Density-matrix bounds for singlet BeS as the orbital space grows

The bond length is set to 1.75 Å. H(M) is the Coulomb Hamiltonian of 8 electrons in the 4 highest filled orbitals of restricted Hartree–Fock/cc-pVDZ and the first M − 4 of their MP2 natural virtual orbitals, with 6 inner orbitals (4 a₁, 1 b₁, 1 b₂) kept full. This finite model is defined by its integrals in double precision, and its lower bounds say nothing about the continuum.

Orbitals (C2v labels; main atomic weights; outer means beyond the valence shells):
1 (a₁): mainly s (σ); S 3s 86%, Be 2s 10%
2 (a₁): σ; S 3p 76%, Be 2s 15%
3 (b₁), 4 (b₂): S 3pπ
5 (b₁), 6 (b₂): π*; Be 2p 74%, S 3p 11%, non-valence 15%
7 (a₁): σ*; Be 2s 54%, S 3p 20%, non-valence 20%
8 (a₁): outer S dσ
9 (a₁), 10 (a₂): outer S dδ
11 (b₁), 12 (b₂): outer π

E(M) is its lowest singlet eigenvalue, in millihartree (mEh) from the Hartree–Fock determinant Φ, at −412.1265 hartree. How tight are the lower bounds at M = 6, 7, 8, 10 and 12, and does a bound for one space hold in the next?

Energy bounds are rounded outwards (lower ones down, upper ones up), and the tabulated MP2, CCSD and CCSD(T) energies towards E. The gaps and percentages that follow come from the printed numbers.

⟨H⟩ is linear in the one- and two-electron density matrices (the moments), so its minimum under conditions that every state obeys is a lower bound, here certified in interval arithmetic. The minimizing moments are called the optimum. With annihilators a, occupations n = a†a and their total N, ⟨B†B⟩ ≥ 0 for any linear combination B of monomials aa (D), a†a† (Q) or a†a (G). For aaa (T1) or a†aa (T2), the three-electron terms cancel in ⟨B†B + BB†⟩ ≥ 0. The moments are spin-invariant, and obey the sum rules ⟨X(N − 8)⟩ = ⟨XS_z⟩ = 0 for X = 1 or a†a.

The MP2 occupations of orbitals 5 to 12 are 0.039, 0.039, 0.031, 0.014, 0.012, 0.012, 0.012, 0.012. Full CI gives the trial states Ψ, which are numerically exact.
M | determinants | totally symmetric singlet functions | distinct moments | E ≤
6 | C(6,4)² = 225 | 33 | 120 | −36.4640
7 | C(7,4)² = 1,225 | 142 | 209 | −65.272
8 | C(8,4)² = 4,900 | 492 | 352 | −77.356
10 | C(10,4)² = 44,100 | 3,588 | 755 | −113.007
12 | C(12,4)² = 245,025 | 17,945 | 1,464 | −149.1

Lower bounds, each with its gap over the correlation energy −E(M) and its seconds (– was not run):
M | DQ | DQG | DQG+T1 | DQG+T1+T2
6 | −109.3 (200%, 0.02) | −37.465 (2.7%, 0.05) | −37.175 (1.9%, 0.1) | −36.6040 (0.38%, 0.3)
7 | −362 (455%, 0.04) | −69.91 (7.1%, 0.09) | −67.65 (3.6%, 0.2) | −65.553 (0.43%, 0.9)
8 | −459 (493%, 0.07) | −91.71 (19%, 0.1) | −82.62 (6.8%, 0.3) | −77.838 (0.62%, 2.5)
10 | −714 (532%, 0.3) | −144.6 (28%, 0.6) | −128.69 (14%, 1.6) | −113.968 (0.85%, 11)
12 | −1016 (581%, 1.5) | −186.8 (25%, 2.3) | −174.9 (17%, 4.8) | –

At M = 6 (moments are uncertified), the DQG optimum violates T1, for example on orbitals 2 [σ], 3 [S 3pπ] and 5 [π*]. Take B₁ = a₃↑a₂↓a₂↑ and B₂ = a₅↓a₅↑a₃↑ (braces are anticommutators).
rounded mean of | Ψ | DQG
{B₁†, B₁} = n₂↑n₂↓n₃↑ + (1−n₂↑)(1−n₂↓)(1−n₃↑) = 1 − n₂↑ − n₂↓ − n₃↑ + n₂↑n₂↓ + n₂↑n₃↑ + n₂↓n₃↑ | 0.9780 | 0.9762
{B₂†, B₂} = n₃↑n₅↑n₅↓ + (1−n₃↑)(1−n₅↑)(1−n₅↓) | 0.0031 | 0.0026
{B₁†, B₂} = [n₃↑ + (1−n₃↑)]a†₂↑a†₂↓a₅↓a₅↑ = a†₂↑a†₂↓a₅↓a₅↑ | −0.0495 | −0.0530
In the last column the cross term's size exceeds the Cauchy–Schwarz limit √(0.9762×0.0026) = 0.0504. For B = B₁ + 16B₂, ⟨B†B + BB†⟩ = 0.9762 + 256×0.0026 − 32×0.0530 = −0.0542, against 0.1876 in Ψ. Alone, this 2×2 block gains next to nothing.

At M = 6, the DQG optimum violates T2, for example on orbitals 3, 4 [S 3pπ] and 6 [π*]. Take B₁ = a†₃↓a₆↓a₄↑ and B₂ = a†₃↑a₆↑a₄↑.
rounded mean of | Ψ | DQG
{B₁†, B₁} = (1−n₃↓)n₄↑n₆↓ + n₃↓(1−n₄↑)(1−n₆↓) = n₃↓ − n₃↓n₄↑ − n₃↓n₆↓ + n₄↑n₆↓ | 0.0051 | 0.0035
{B₂†, B₂} = (1−n₃↑)n₄↑n₆↑ + n₃↑(1−n₄↑)(1−n₆↑) | 0.0008 | 0.0004
{B₁†, B₂} = −[n₄↑ + (1−n₄↑)]a†₃↑a†₆↓a₆↑a₃↓ = −a†₃↑a†₆↓a₆↑a₃↓ | −0.0018 | −0.0026
In the last column the cross term's size exceeds the Cauchy–Schwarz limit √(0.0035×0.0004) = 0.0012. For B = B₁ + B₂, ⟨B†B + BB†⟩ = 0.0035 + 0.0004 − 2×0.0026 = −0.0013, against 0.0023 in Ψ. Alone, this 2×2 block gives E ≥ −37.427, closing 3.8% of the gap.

At M = 7, the DQG optimum violates T2, for example on orbitals 2 [σ], 3 [S 3pπ] and 5 [π*]. Take B₁ = a†₅↓a₃↑a₂↓ and B₂ = a†₂↑a₅↑a₃↑.
rounded mean of | Ψ | DQG
{B₁†, B₁} = n₂↓n₃↑(1−n₅↓) + (1−n₂↓)(1−n₃↑)n₅↓ = n₅↓ + n₂↓n₃↑ − n₂↓n₅↓ − n₃↑n₅↓ | 0.9573 | 0.9609
{B₂†, B₂} = (1−n₂↑)n₃↑n₅↑ + n₂↑(1−n₃↑)(1−n₅↑) | 0.0040 | 0.0024
{B₁†, B₂} = −[n₃↑ + (1−n₃↑)]a†₂↑a†₂↓a₅↓a₅↑ = −a†₂↑a†₂↓a₅↓a₅↑ | 0.0491 | 0.0680
In the last column the cross term's size exceeds the Cauchy–Schwarz limit √(0.9609×0.0024) = 0.0480. For B = B₁ − 10B₂, ⟨B†B + BB†⟩ = 0.9609 + 100×0.0024 − 20×0.0680 = −0.1591, against 0.3753 in Ψ. Alone, this 2×2 block gives E ≥ −69.86, closing 1.1% of the gap.

At M = 8, the DQG optimum violates T1, for example on orbitals 2 [σ], 3 [S 3pπ] and 5 [π*]. Take B₁ = a₅↑a₂↓a₂↑ and B₂ = a₅↑a₃↓a₃↑.
rounded mean of | Ψ | DQG
{B₁†, B₁} = n₂↑n₂↓n₅↑ + (1−n₂↑)(1−n₂↓)(1−n₅↑) = 1 − n₂↑ − n₂↓ − n₅↑ + n₂↑n₂↓ + n₂↑n₅↑ + n₂↓n₅↑ | 0.0223 | 0.0229
{B₂†, B₂} = n₃↑n₃↓n₅↑ + (1−n₃↑)(1−n₃↓)(1−n₅↑) | 0.0035 | 0.0007
{B₁†, B₂} = [n₅↑ + (1−n₅↑)]a†₂↑a†₂↓a₃↓a₃↑ = a†₂↑a†₂↓a₃↓a₃↑ | 0.0064 | 0.0086
In the last column the cross term's size exceeds the Cauchy–Schwarz limit √(0.0229×0.0007) = 0.0040. For B = B₁ − 2B₂, ⟨B†B + BB†⟩ = 0.0229 + 4×0.0007 − 4×0.0086 = −0.0087, against 0.0107 in Ψ. Alone, this 2×2 block gains next to nothing.

The best bounds enclose the fall in E at each step. The last two columns name the first trial state that lies below the smaller space's lower bound.
step | at least | at most | undercuts DQG | undercuts DQ
6 → 7 | −36.6040 − (−65.272) = 28.668 | −36.4640 − (−65.553) = 29.089 | M = 7 | M = 10
7 → 8 | −65.553 − (−77.356) = 11.803 | −65.272 − (−77.838) = 12.566 | M = 8 | none here
8 → 10 | −77.838 − (−113.007) = 35.169 | −77.356 − (−113.968) = 36.612 | M = 10 | none here
10 → 12 | −113.968 − (−149.1) = 35.132 | −113.007 − (−174.9) = 61.893 | M = 12 | none here
So a bound does not carry over: the best one for M = 6, 7, 8 or 10 is provably false in the next space.

Floating-point approximations, and the side of E(M) on which the bounds put them:
M | MP2 | CCSD | CCSD(T)
6 | −28.1 above | −35.85 above | −36.294 above
7 | −58.0 above | −64.00 above | −64.84 above
8 | −66.6 above | −75.59 above | −76.80 above
10 | −98.8 above | −110.3 above | −112.24 above
12 | −134.6 above | −145.3 above | −148.3 above
With all 22 virtual orbitals, MP2 gives −165.9.